An exciton moving across a magnetic field

An electron and a hole with mass ratio m_h/m_e = 3 have pseudomomentum K = 2 across a field B = 0.5, which puts their guiding centres K/B = 4 apart. In units with reduced mass and Coulomb coupling 1, their relative motion has H = ½(p + A)² + (3/128)(x − 4)² + (3/128)y² − 1/r, with A = (−0.125y, 0.125x, 0). Enclose E, the lowest level with odd parity under z → −z, in the 3D continuum.

Bounds, including intermediate ones, are rounded outwards (lower ones down, upper ones up). Gaps and percentages come from the printed numbers.

Expanded, H = H₀ − 1/r with H₀ = ½p² + 0.03125ρ² − 0.1875x + 0.125L_z + 0.375, where ρ² = x² + y². Its normal modes have Ω⁴ − (5/32)Ω² + 0.002197 = 0, or Ω = 0.125 and 0.375, and motion along z is free. So its spectrum in the sector starts at E₀ = 0.25.

By the diamagnetic inequality in the half-space z > 0, 0.36(p + A)² − 1/r ≥ −0.125/0.72. The rest of H is at least 0.1197, so E ≥ −0.0540. Giving 0.2p² to the attraction puts its level n = 2 at −0.125/0.4. Then H₀ − 0.2p² has Ω⁴ − 0.10625Ω² + 4.7852e-4 = 0, or Ω = 0.068649 and 0.31865; and a classical minimum of −3/28, so it's at least 0.0865. Together, E ≥ −0.2260. From above, the trial function r e^(−λr) with nℓ, m = 2p, 0 has ⟨H⟩ = 0.5λ² − 0.5λ + 0.375 + 0.09375/λ², and λ = 0.83 gives E ≤ 0.4406.

To prove E ≥ ε, show that H − ε has no negative eigenvalue. For a share t of the kinetic energy, write H − ε = [t(p² + λ²)/2 − 1/r] + W. The bracket is diagonal in the Sturmians, which are Coulomb functions with the common exponent λ and ⟨1/r⟩ = 1. Its entries are tλn − 1, with n = radial nodes + ℓ + 1, so only the first few are negative. If W ≥ 0, then W ≥ WP(PWP)⁻¹PW for any projector P (Aronszajn), and with P on a few Sturmians that leaves a finite matrix. For one function φ, with w = ⟨s, Wφ⟩ on each Sturmian s, the determinant changes sign, so that one negative eigenvalue is lifted, if ⟨φ, Wφ⟩ + Σw²/(tλn − 1) < 0. Sturmians left out of a table have w = 0.

Take t = 0.29, λ = 1.2 and ε = −0.06. Then H₀ − 0.145p² has Ω⁴ − 0.12Ω² + 0.0008265625 = 0, or Ω = 0.0856537 and 0.335654; and a classical minimum of −87/1472, so it's at least 0.15155. That is at least ε + tλ²/2 = 0.1488, so W ≥ 0. For the single Sturmian φ with nℓ, m = 2p, 0, which L_z annihilates,
  Wφ = [1.704/r − 0.285 + 0.03125ρ² − 0.1875x]φ.
The table has each operator's element between s and φ at λ = 1. By scaling, w is their sum with the weights −0.285/1.2 = −0.2375, 0.03125/1.2³ ≈ 0.018084 and −0.1875/1.2² ≈ −0.13021, plus 1.704 for s = φ.
s (nℓ, m) | overlap | ρ² | x | w | tλn − 1 | w²/(tλn − 1)
2p, 0 | 2 | 6 | 0 | 1.338 | −0.304 | −5.889
3p, 0 | −1 | −9 | 0 | 0.07474 | 0.044 | 0.1270
3d, 1 | 0 | 0 | −3√2/2 | 0.2762 | 0.044 | 1.734
3d, −1 | 0 | 0 | 3√2/2 | −0.2762 | 0.044 | 1.734
4p, 0 | 0 | 9√10/5 | 0 | 0.1029 | 0.392 | 0.02701
4d, 1 | 0 | 0 | √3/2 | −0.1128 | 0.392 | 0.03246
4d, −1 | 0 | 0 | −√3/2 | 0.1128 | 0.392 | 0.03246
4f, 0 | 0 | −12√10/5 | 0 | −0.1372 | 0.392 | 0.04802
5p, 0 | 0 | −3√5/5 | 0 | −0.02426 | 0.74 | 8.0e-4
5f, 0 | 0 | 6√5/5 | 0 | 0.04852 | 0.74 | 0.0032
The last column and ⟨φ, Wφ⟩ = 1.338 add up to −0.81 < 0. That lifts the bracket's only negative entry, so E ≥ −0.06.

Now P takes all Sturmians with n ≤ N. The upper bound is Rayleigh–Ritz's in the same shells, with its own λ, and both are checked in interval arithmetic.
N | functions | λ | t | lower | upper | gap/binding | seconds, given λ
2 | 1 | 1.2 | 0.29 | −0.06 | 0.45 | 3.9 | 0.04
3 | 4 | 1 | 0.28 | 0.01 | 0.26 | 1.9 | 0.03
4 | 10 | 1.2 | 0.19 | 0.056 | 0.202 | 1.1 | 0.04
6 | 35 | 1.2 | 0.16 | 0.088 | 0.154 | 0.51 | 0.06
8 | 84 | 1.2 | 0.144 | 0.103 | 0.134 | 0.24 | 0.2
11 | 220 | 1.2 | 0.134 | 0.1145 | 0.1232 | 0.067 | 0.4
15 | 560 | 1.5 | 0.093 | 0.1187 | 0.1203 | 0.012 | 2
The binding energy obeys 0.1297 ≤ E₀ − E ≤ 0.1313, and relative gaps use its lower end. The earlier lower bounds fall short of the best upper one by 134% (diamagnetic inequality), 267% (shared kinetic energy) and 139% (one-function projection).

Keeping only the lowest angular momenta, at N = 11 and the same λ, with t searched afresh:
max ℓ | its weight in ψ at N = 15 (uncertified) | lower | upper
1 | 0.2081 | −0.06 | 0.43
2 | 0.2867 | 0.01 | 0.25
3 | 0.1895 | 0.056 | 0.193
4 | 0.1307 | 0.077 | 0.165
5 | 0.0822 | 0.094 | 0.148

The best Ritz function's moments (uncertified), with the first trial's in brackets, are ⟨1/r⟩ ≈ 0.190 (0.415), ⟨x²⟩ ≈ 14.1 (2.18), ⟨y²⟩ ≈ 1.89 (2.18), ⟨z²⟩ ≈ 23.7 (6.53), ⟨x⟩ ≈ 3.47 (0) and ⟨L_z⟩ ≈ −1.50 (0).

Other levels, bounded the same way:
sector | level | lower | upper | level − E ≥ | ≤
even in z | 1 | −0.12547 | −0.12545 | −0.24577 | −0.24415

Varying K/B, which leaves E₀ the same:
K/B | binding at least | at most
0.4 | 0.22323 | 0.22325
2.4 | 0.17775 | 0.17795
4 | 0.1297 | 0.1313